Ground-state positivity for a cluster–Ising model on a single bond

Each site has a spin ½ with Pauli matrices X, Y, Z, and a string is a product of these. Without a trial state, bound ⟨O⟩ from below in every ground state, for
  (a) H = −3X₁Z₂ − 3Z₁X₂ + 4Z₁Z₂
    O = X₁Z₂
  (b) H = −X₁Z₂ − Z₁X₂ + 4X₁X₂
    O = Z₁X₂
  (c) H = −2X₁Z₂ − 2Z₁X₂ + X₁X₂
    O = X₁Z₂

Lower bounds are rounded down. Percentages come from the rounded numbers as printed.

(a) No operator A can lower a ground state's energy E₀, so ⟨A†[H, A]⟩ = ⟨A†(H − E₀)A⟩ ≥ 0. Write Re for the Hermitian part. Squares have nonnegative means in any state. A commutator with H has mean 0 in any eigenstate. Take
  A₁ = 4Y₁ − 12iZ₁Z₂ − 15iX₁X₂ + 3iX₁Z₂
    [H, A₁] = −24iZ₁Z₂ − 42Y₁ − 18Y₂ + 24iX₁X₂ − 32iX₁Z₂
    Re(A₁†[H, A₁]) = −336 − 138X₁Z₂ − 144Y₁Y₂ + 510Z₁X₂ − 254Z₁Z₂ + 54X₁X₂
  A₂ = 4X₂ + 6iX₁Y₂ + 3Z₁ − 2iZ₁Y₂
    [H, A₂] = −24iX₁Y₂ − 52X₂ + 18iY₁Z₂ − 12Z₂ + 32iZ₁Y₂
    Re(A₂†[H, A₂]) = −416 + 462X₁Z₂ + 144Y₁Y₂ − 240Z₁X₂ − 268Z₁Z₂ − 108X₁X₂
  A₃ = 11X₁Z₂ + 6Z₁Z₂ − 6Y₁Y₂ − 10iY₁
    A₃†A₃ = 293 − 132Z₁X₂ + 220Z₁Z₂ + 72X₁X₂ − 120X₁Z₂
  i[H, Y₁]/2 = 3Z₁Z₂ − 3X₁X₂ + 4X₁Z₂, whose mean is 0
Let W = Re(A₁†[H, A₁]) + Re(A₂†[H, A₂]) + 2A₃†A₃ + 27(i[H, Y₁]/2), and compare it with O term by term:
operator | coefficient in W | in 192·O
X₁Z₂ | −138 + 462 + 2·(−120) + 27·4 = 192 | 192
Y₁Y₂ | −144 + 144 = 0 | 0
Z₁X₂ | 510 − 240 + 2·(−132) = 6 | 0
Z₁Z₂ | −254 − 268 + 2·220 + 27·3 = −1 | 0
X₁X₂ | 54 − 108 + 2·72 + 27·(−3) = 9 | 0
1 | −336 − 416 + 2·293 = −166 | 0
So 192·O = W + 166 − 6Z₁X₂ + Z₁Z₂ − 9X₁X₂. As ⟨W⟩ ≥ 0 and no string's mean exceeds 1 in size, ⟨O⟩ ≥ (166 − 6 − 1 − 9)/192 = 25/32 ≥ 0.7812.

Numerically (uncertified) the mean is 0.832, of which the bound proves 94%.

(b) Take
  A₁ = 3Y₁ + 7iX₁X₂ + 8iZ₁Z₂ − 3iZ₁X₂
    [H, A₁] = −6iZ₁Z₂ − 2Y₂ − 26Y₁ + 6iX₁X₂ + 24iZ₁X₂
    Re(A₁†[H, A₁]) = −156 + 212X₁Z₂ − 12Y₁Y₂ − 148Z₁X₂ − 150X₁X₂ + 6Z₁Z₂
  A₂ = Z₂ − 15iZ₁Y₂ + 12X₁
    [H, A₂] = −24iY₁X₂ − 30Z₂ + 2iZ₁Y₂ − 8iX₁Y₂
    Re(A₂†[H, A₂]) = −60 − 720X₁Z₂ + 48Y₁Y₂ + 740Z₁X₂ − 8X₁X₂
  A₃ = 4 − X₁Z₂ + 4X₁X₂ + iY₁
    A₃†A₃ = 34 − 8X₁Z₂ + 32X₁X₂ + 2Z₁Z₂ − 8Z₁X₂
  i[H, Y₁]/2 = Z₁Z₂ − X₁X₂ − 4Z₁X₂, whose mean is 0
Let W = 4Re(A₁†[H, A₁]) + Re(A₂†[H, A₂]) + 16A₃†A₃ − 55(i[H, Y₁]/2):
operator | in W | in 240·O
Z₁X₂ | 4·(−148) + 740 + 16·(−8) − 55·(−4) = 240 | 240
X₁Z₂ | 4·212 − 720 + 16·(−8) = 0 | 0
Y₁Y₂ | 4·(−12) + 48 = 0 | 0
X₁X₂ | 4·(−150) − 8 + 16·32 − 55·(−1) = −41 | 0
Z₁Z₂ | 4·6 + 16·2 − 55 = 1 | 0
1 | 4·(−156) − 60 + 16·34 = −140 | 0
So 240·O = W + 140 + 41X₁X₂ − Z₁Z₂. Thus ⟨O⟩ ≥ (140 − 41 − 1)/240 = 49/120 ≥ 0.4083.

Numerically the mean is 0.447, of which the bound proves 91%.

(c) Take
  A₁ = 9Z₁ − 9iY₁Z₂ + 2iY₁X₂
    [H, A₁] = 36iY₁Z₂ − 40Z₁ − 8X₁ − 18iY₁X₂
    Re(A₁†[H, A₁]) = −720 + 684X₁Z₂ + 16Z₁X₂ − 242X₁X₂ − 72Z₁Z₂
  A₂ = 10X₁X₂ + 9Z₁Z₂ − 3X₁Z₂
    [H, A₂] = 2iY₂ − 4iY₁
    Re(A₂†[H, A₂]) = −56X₁Z₂ + 58Z₁X₂ − 6X₁X₂ − 12Z₁Z₂
  A₃ = 6 − 4Z₁X₂ + 9X₁X₂ + 8iY₂
    A₃†A₃ = 197 − 48Z₁X₂ + 108X₁X₂ + 64Z₁Z₂ − 144X₁Z₂
  i[H, Y₂]/2 = −2X₁X₂ + 2Z₁Z₂ − X₁Z₂, whose mean is 0
Let W = 3Re(A₁†[H, A₁]) + 5Re(A₂†[H, A₂]) + 6A₃†A₃ − 54(i[H, Y₂]/2):
operator | in W | in 962·O
X₁Z₂ | 3·684 + 5·(−56) + 6·(−144) − 54·(−1) = 962 | 962
Z₁X₂ | 3·16 + 5·58 + 6·(−48) = 50 | 0
X₁X₂ | 3·(−242) + 5·(−6) + 6·108 − 54·(−2) = 0 | 0
Z₁Z₂ | 3·(−72) + 5·(−12) + 6·64 − 54·2 = 0 | 0
1 | 3·(−720) + 6·197 = −978 | 0
So 962·O = W + 978 − 50Z₁X₂. Thus ⟨O⟩ ≥ (978 − 50)/962 = 464/481 ≥ 0.9646.

Numerically the mean is 0.970, of which the bound proves over 99%.